Casimir bounds for a Heisenberg magnet in a field on an infinite three-leg ladder

Site i has spin sᵢ and spin vector Sᵢ (ħ = 1). H is the sum of h over all shifts of the site numbers by multiples of 3. Enclose the ground-state energy per cell, e₀, for
  (a) h = 2S₁·S₂ − S₁·S₄ + 2S₂·S₃ + 2S₂·S₅ − S₃·S₆ − 3(S₁ᶻ + S₂ᶻ + S₃ᶻ), with all spins 1/2
  (b) h = 2S₁·S₂ − S₁·S₄ + 2S₂·S₃ − S₂·S₅ − S₃·S₆ − 2(S₁ᶻ + S₂ᶻ + S₃ᶻ), with all spins 1/2
  (c) h = 2S₁·S₂ + 2S₁·S₄ + S₂·S₃ + S₂·S₅ + 2S₃·S₆ − 8(S₁ᶻ + S₂ᶻ + S₃ᶻ), with all spins 1

Bounds are rounded outwards (lower ones down, upper ones up). Percentages come from the rounded numbers as printed.

(a) Giving each term its own lowest eigenvalue, e₀ ≥ −19/2. Larger blocks can do better, and the addition of angular momenta solves some of them. Translates of a term count as the same term.

If the spins of two groups of sites add up to p ≥ q, the scalar product of their spin vectors is at least −q(p + 1). Two groups of sites whose spins add up to p and q have, at total spin S, a scalar product of at least [S(S+1) − p(p+1) − q(q+1)]/2. When a block's field μ equals one of its allowed values of S, S(S+1)/2 − μS is least there. Allowing single bonds to take shares of the field, write h as the sum of the left sides in
  −S₁·S₄ ≥ −1/4
  −S₃·S₆ ≥ −1/4
  −S₁ᶻ ≥ −1/2
  2(−S₃ᶻ) ≥ −1
  2[S₁·S₂ − (S₁ + S₂)ᶻ] ≥ 2[(2 − 2·(3/4))/2 − 1] = −3/2
  2S₅·S₂ ≥ −2·(1/2)·(3/2) = −3/2
  S₂·S₃ ≥ −(1/2)·(3/2) = −3/4
  S₂·S₃ − (S₂ + S₃)ᶻ ≥ (2 − 2·(3/4))/2 − 1 = −3/4
The shared terms add up: −1 − 2 = −3 for S₁ᶻ; −2 − 1 = −3 for S₃ᶻ, S₂ᶻ; 1 + 1 = 2 for S₂·S₃. So e₀ ≥ −13/2 = −6.5.

Allowing stars (a site with some of its neighbours), write h as the sum of the left sides in
  −S₁·S₄ ≥ −1/4
  −S₃·S₆ ≥ −1/4
  S₅·(S₂ + S₈) ≥ −(1/2)·2 = −1
  2[S₂·(S₁ + S₃) − (3/2)(S₁ + S₂ + S₃)ᶻ] ≥ 2[(15/4 − 3/4 − 2)/2 − 9/4] = −7/2
Here 1·2 = 2 for S₂·S₅; −2·(3/2) = −3 for S₂ᶻ, S₁ᶻ, S₃ᶻ. So e₀ ≥ −5. Allowing bipartite blocks (two groups with every bond between them) gains nothing.

For an upper bound, take the state, repeated every six sites, with
  S₅ and S₄ + S₆ + S₈ (spin 3/2) coupled to spin 1 up, with scalar product −5/4 and ⟨S₄ᶻ⟩ = ⟨S₆ᶻ⟩ = ⟨S₈ᶻ⟩ = 5/12, ⟨S₅ᶻ⟩ = −1/4
  S₁ᶻ = S₃ᶻ = 1/2
In a group of sites at its largest spin p, Sᵢ acts as sᵢ/p times the group's spin, and an inner bond gives sᵢsⱼ. The moments follow from a rule: if spins p and q are coupled to total spin S with Sᶻ = S, the first has the mean z component [S(S+1) + p(p+1) − q(q+1)]/(2S + 2). A bond between separate factors of the state gives ⟨Sᵢᶻ⟩⟨Sⱼᶻ⟩. Two cells give e₀ ≤ [2·(1/2)·(5/12) − (1/2)·(5/12) + 2·(5/12)·(1/2) + 2·(5/12)·(−1/4) − (1/2)·(5/12) + 2·(−5/12) − (5/12)·(1/2) + 2·(−5/12) + 2·(−5/12) − (5/12)·(1/2) − 3·2]/2 = −209/48 ≤ −4.3541.

Hence −5 ≤ e₀ ≤ −4.3541, a gap of 15% of the trial energy's depth below the spectrum's mean (at 0). A ring of 12 sites gives −4.676 (uncertified).

(b) Term by term, e₀ ≥ −27/4.

Allowing single bonds to take shares of the field, write h as the sum of the left sides in
  −S₁·S₄ ≥ −1/4
  −S₂·S₅ ≥ −1/4
  −S₃·S₆ ≥ −1/4
  2(−S₃ᶻ) ≥ −1
  2[S₁·S₂ − (S₁ + S₂)ᶻ] ≥ −3/2
  2S₂·S₃ ≥ −3/2
So e₀ ≥ −19/4 = −4.75.

Allowing stars, write h as the sum of the left sides in
  −S₁·S₄ ≥ −1/4
  −S₂·S₅ ≥ −1/4
  −S₃·S₆ ≥ −1/4
  (2/3)S₂·(S₁ + S₃) ≥ −(2/3)·(1/2)·2 = −2/3
  (4/3)[S₂·(S₁ + S₃) − (3/2)(S₁ + S₂ + S₃)ᶻ] ≥ (4/3)[(15/4 − 3/4 − 2)/2 − 9/4] = −7/3
Here 2/3 + 4/3 = 2 for S₁·S₂, S₂·S₃; −(4/3)·(3/2) = −2 for S₂ᶻ, S₁ᶻ, S₃ᶻ. So e₀ ≥ −15/4 = −3.75. Allowing bipartite blocks gains nothing.

For an upper bound, take the state, repeated every three sites, with
  S₂ and S₁ + S₃ (spin 1) coupled to spin 1/2 up, with scalar product −1 and ⟨S₁ᶻ⟩ = ⟨S₃ᶻ⟩ = 1/3, ⟨S₂ᶻ⟩ = −1/6
This gives ⟨h⟩ = 2·(−1/2) − (1/3)·(1/3) + 2·(−1/2) − (−1/6)·(−1/6) − (1/3)·(1/3) − 2·(1/2) = −13/4 = −3.25.

Hence −3.75 ≤ e₀ ≤ −3.25, a gap of 15% of the trial energy's depth below the spectrum's mean (at 0). A ring of 12 sites gives −3.423.

(c) Term by term, e₀ ≥ −40.

Allowing single bonds to take shares of the field, write h as the sum of the left sides in
  S₄·S₁ − (S₁ + S₄)ᶻ ≥ (2 − 2·2)/2 − 1 = −2
  S₄·S₁ − 2(S₁ + S₄)ᶻ ≥ (6 − 2·2)/2 − 4 = −3
  2[S₁·S₂ − (S₁ + S₂)ᶻ] ≥ 2[(2 − 2·2)/2 − 1] = −4
  S₅·S₂ − 2(S₂ + S₅)ᶻ ≥ −3
  S₂·S₃ − 2(S₂ + S₃)ᶻ ≥ −3
  S₆·S₃ − (S₃ + S₆)ᶻ ≥ −2
  S₆·S₃ − 2(S₃ + S₆)ᶻ ≥ −3
Here 1 + 1 = 2 for S₁·S₄, S₃·S₆; −1·2 − 1·4 − 2 = −8 for S₁ᶻ; −2 − 1·4 − 1·2 = −8 for S₂ᶻ; −1·2 − 1·2 − 1·4 = −8 for S₃ᶻ. So e₀ ≥ −20. Allowing stars gains nothing.

Allowing bipartite blocks, write h as the sum of the left sides in
  (1/2)[S₄·S₁ − (S₁ + S₄)ᶻ] ≥ (1/2)[(2 − 2·2)/2 − 1] = −1
  (1/2)[S₆·S₃ − 2(S₃ + S₆)ᶻ] ≥ (1/2)[(6 − 2·2)/2 − 4] = −3/2
  S₄·(S₁ + S₅) − 2(S₁ + S₄ + S₅)ᶻ ≥ (6 − 2 − 6)/2 − 4 = −5
  (1/2)[S₆·(S₃ + S₉) − 2(S₃ + S₆ + S₉)ᶻ] ≥ (1/2)[(6 − 2 − 6)/2 − 4] = −5/2
  (1/2)[(S₁ + S₅)·(S₂ + S₄) − 3(S₁ + S₂ + S₄ + S₅)ᶻ] ≥ (1/2)[(12 − 2·6)/2 − 9] = −9/2
  (1/2)[(S₂ + S₆)·(S₃ + S₅) − 3(S₂ + S₃ + S₅ + S₆)ᶻ] ≥ −9/2
Here 1/2 + 1 + 1/2 = 2 for S₁·S₄; −(1/2)·2 − 1·4 − (1/2)·6 = −8 for S₁ᶻ; 1/2 + (1/2)·2 + 1/2 = 2 for S₃·S₆; −(1/2)·4 − (1/2)·6 − (1/2)·6 = −8 for S₃ᶻ; 1 + (1/2)·2 = 2 for S₁·S₂; −1·2 − (1/2)·6 − (1/2)·6 = −8 for S₂ᶻ; 1/2 + 1/2 = 1 for S₂·S₅; (1/2)·2 = 1 for S₂·S₃. So e₀ ≥ −19.

For an upper bound, take the state, repeated every six sites, with
  S₄ + S₈ (spin 2) and S₇ coupled to spin 2 up, with scalar product −1 and ⟨S₄ᶻ⟩ = ⟨S₈ᶻ⟩ = 5/6, ⟨S₇ᶻ⟩ = 1/3
  S₃ᶻ = S₅ᶻ = S₆ᶻ = 1
Two cells give e₀ ≤ [2·(−1/2) + 2·(1/3)·(5/6) + 5/6 + 5/6 + 2 + 2·(5/6) + 2·(−1/2) + 1 + 5/6 + 2 − 8·5]/2 = −581/36 ≤ −16.1388.

Hence −19 ≤ e₀ ≤ −16.1388, a gap of 18% of the trial energy's depth below the spectrum's mean (at 0).